Pairing of 11 active neutrons in the orbits below ²⁰⁸Pb: quasi-spin bounds

Above a frozen core, the model keeps five levels (f7/2, i13/2, p3/2, f5/2, p1/2) at ε = 0, 0.7, 1.4, 1.7, 2.3 MeV, with room for 4, 7, 2, 3, 1 time-reversed pairs. Of the 11 neutrons, one in f5/2 stays unpaired (seniority 1), and its fixed energy 1.7 is left out. With p_j pairs in level j, and S₊ = Σ S_j₊ creating a pair in any state,
H = 1.4 p₂ + 2.8 p₃ + 3.4 p₄ + 4.6 p₅ − G S₊S₋, G = 0.25 MeV.
Bound the lowest energy E in this sector.

Bounds are rounded outwards (lower ones down, upper ones up), and the terms that go into them to the safe side. Gaps come from the printed numbers, unless stated otherwise.

Blocking leaves Ω = 4, 7, 2, 2, 1 places for 5 pairs. The levels are quasi-spins 2, 7/2, 1, 1, 1/2, with S_j₊S_j₋ = p_j(Ω_j − p_j + 1). The Fermi sea p = (4, 1, 0, 0, 0) gives E ≤ 1.4 − 0.25·(4·1 + 1·7) = −1.35. The total quasi-spin is ≤ 8, so its Casimir gives S₊S₋ ≤ 5·12 = 60 and E ≥ 1.4 − 0.25·60 = −13.6. The state φ that attains 60 fills each level to 5/16, and has energy (5/16)·26.8 − 15 ≤ −6.62.

Pair vibrations (RPA). Close the lowest level, with four pairs and energy 0. Let b = S_j₋/√Ω_j above and S_j₊/√Ω_j below. Then b†b is at most the number of excitations and [b, b†] ≤ 1, so Bogoliubov's sum of squares for true bosons, if stable, still bounds H from below. Give the bosons the coupling 0.056, and bound the other 0.194 of G by the Casimir. The modes solve
4/z + 7/(1.4 − z) + 2/(2.8 − z) + 2/(3.4 − z) + 1/(4.6 − z) = 1/0.056.
At z = 0.724 the left side is at most 5.525 + 10.356 + 0.964 + 0.748 + 0.258 < 1/0.056, so this chemical potential is stable, and the root below that is ≤ 0.467. Its shift from the closed level gives the zero-point energy, and the extra pair counts at the chemical potential, so E ≥ 0 + 0.724 − (0.467 − 0) − 0.194·60 ≥ −11.39.

Cauchy–Schwarz. With weights w = 0.301, 0.426, 0.123, 0.107, 0.043 of sum 1, S₊S₋ ≤ Σ S_j₊S_j₋/w_j, so H ≥ Σ f_j(p_j) with convex f_j:
f₁ = −(0.25/0.301) p(5 − p), increments −3.32, −1.66, 0, 1.66
f₂ = 1.4 p − (0.25/0.426) p(8 − p), increments −2.71, −1.53, −0.36, 0.81, 1.99, 3.16, 4.33
f₃ = 2.8 p − (0.25/0.123) p(3 − p), increments −1.27, 2.80
f₄ = 3.4 p − (0.25/0.107) p(3 − p), increments −1.27, 3.40
f₅ = 4.6 p − (0.25/0.043) p(2 − p), increments −1.21
The 5 smallest increments end at −1.27 (next: −1.27) and give p = (2, 2, 0, 1, 0), so E ≥ −4.984 − 4.243 + 0 − 1.273 + 0 ≥ −10.50.

Two-level pieces. Write H as a sum of four pieces, each with one step of the spectrum and a share of G, so that E is at least the sum of their minima. With q pairs above level k, a piece is tridiagonal in q, for two quasi-spins that Perron–Frobenius makes maximal.
k | piece | quasi-spins | q | lowest ≥
1 | 1.4 q − 0.125 S₊S₋ | 2, 6 | 1 to 5 | −3.007
2 | 1.4 q − 0.0975 S₊S₋ | 11/2, 5/2 | 0 to 5 | −4.477
3 | 0.6 q − 0.025 S₊S₋ | 13/2, 3/2 | 0 to 3 | −1.246
4 | 1.2 q − 0.0025 S₊S₋ | 15/2, 1/2 | 0 to 1 | −0.138
Piece 1 has diagonal (−0.6, −0.7, −0.3, 0.6, 2) and off-diagonal −0.125·(√88, √180, √216, √160). Shifted by 3.007, its pivots are 2.41, 1.74, 1.09, 0.501, 0.019 > 0.
Piece 3 has diagonal (−1.125, −0.475, 0.275, 1.125) and off-diagonal −0.025·(√135, √160, √99). Shifted by 1.246, its pivots are 0.121, 0.0737, 0.164, 2.0 > 0.
Piece 4 has diagonal (−0.1375, 1.0775) and off-diagonal −0.0025·(√55). Shifted by 0.138, its pivots are 0.000500, 0.53 > 0.
Summing all four, E ≥ −8.87.

Barta. No off-diagonal element of H is positive, so E is at least the least local energy Hψ/ψ of any ψ > 0. With the amplitude Π x_j^p_j on each placement of the 5 pairs, Hψ/ψ = Σ 2ε_j p_j − G[5 + (Σ p_j/x_j)(Σ (Ω_j − p_j) x_j)]. For x = 1, 0.67, 0.49, 0.45, 0.38, the five lowest of the 62 fillings p and the highest are
(0, 0, 2, 2, 1): 17 − 0.25·(5 + 11.1577·8.69) ≥ −8.491
(0, 1, 2, 2, 0): 13.8 − 0.25·(5 + 10.0187·8.4) ≥ −8.490
(0, 3, 2, 0, 0): 9.8 − 0.25·(5 + 8.55925·7.96) ≥ −8.483
(4, 1, 0, 0, 0): 1.4 − 0.25·(5 + 5.4926·6.28) ≥ −8.474
(0, 2, 2, 1, 0): 11.8 − 0.25·(5 + 9.28893·8.18) ≥ −8.446
(3, 0, 0, 1, 1): 8 − 0.25·(5 + 7.8539·7.12) ≥ −7.230
So E ≥ −8.491.

The projected BCS state (S₁₊ + 0.68 S₂₊ + 0.48 S₃₊ + 0.43 S₄₊ + 0.35 S₅₊)⁵|blocked⟩/5! has a squared norm of about 120, the t⁵ coefficient of (1 + t)⁴ (1 + 0.4624 t)⁷ (1 + 0.2304 t)² (1 + 0.1849 t)² (1 + 0.1225 t). It has ⟨p⟩ ≈ 2.05, 2.19, 0.358, 0.295, 0.102 and, from unrounded values, Σ 2ε_j⟨p_j⟩ ≤ 5.54678 and ⟨S₊S₋⟩ ≥ 54.68208, so E ≤ 5.54678 − 0.25·54.68208 ≤ −8.1237. Barta's least and greatest local energies Hψ/ψ for a converged ψ > 0 (62 components, 8 ms) give −8.1254 ≤ E ≤ −8.1253, with ⟨p⟩ ≈ 2.06, 2.19, 0.364, 0.294, 0.0994. That upper bound is a gain of 6.7753 MeV on the sea, of which this projected state misses 0.024%.

The column G = 0.25 gives the gap from each lower bound above to −8.1253, as a share of that gain. The other two use their own gains, and retuned, unrounded bounds.
method | G = 0.0625 | G = 0.25 | G = 1 | time
Casimir | 786% | 81% | 15% | <1 ms
bosons | 143% | 48% | 10% | 60 ms
Cauchy–Schwarz | 142% | 35% | 30% | 30 ms
two-level pieces | 128% | 11% | 0.68% | 50 ms
Barta | 84% | 5.4% | 0.27% | 20 ms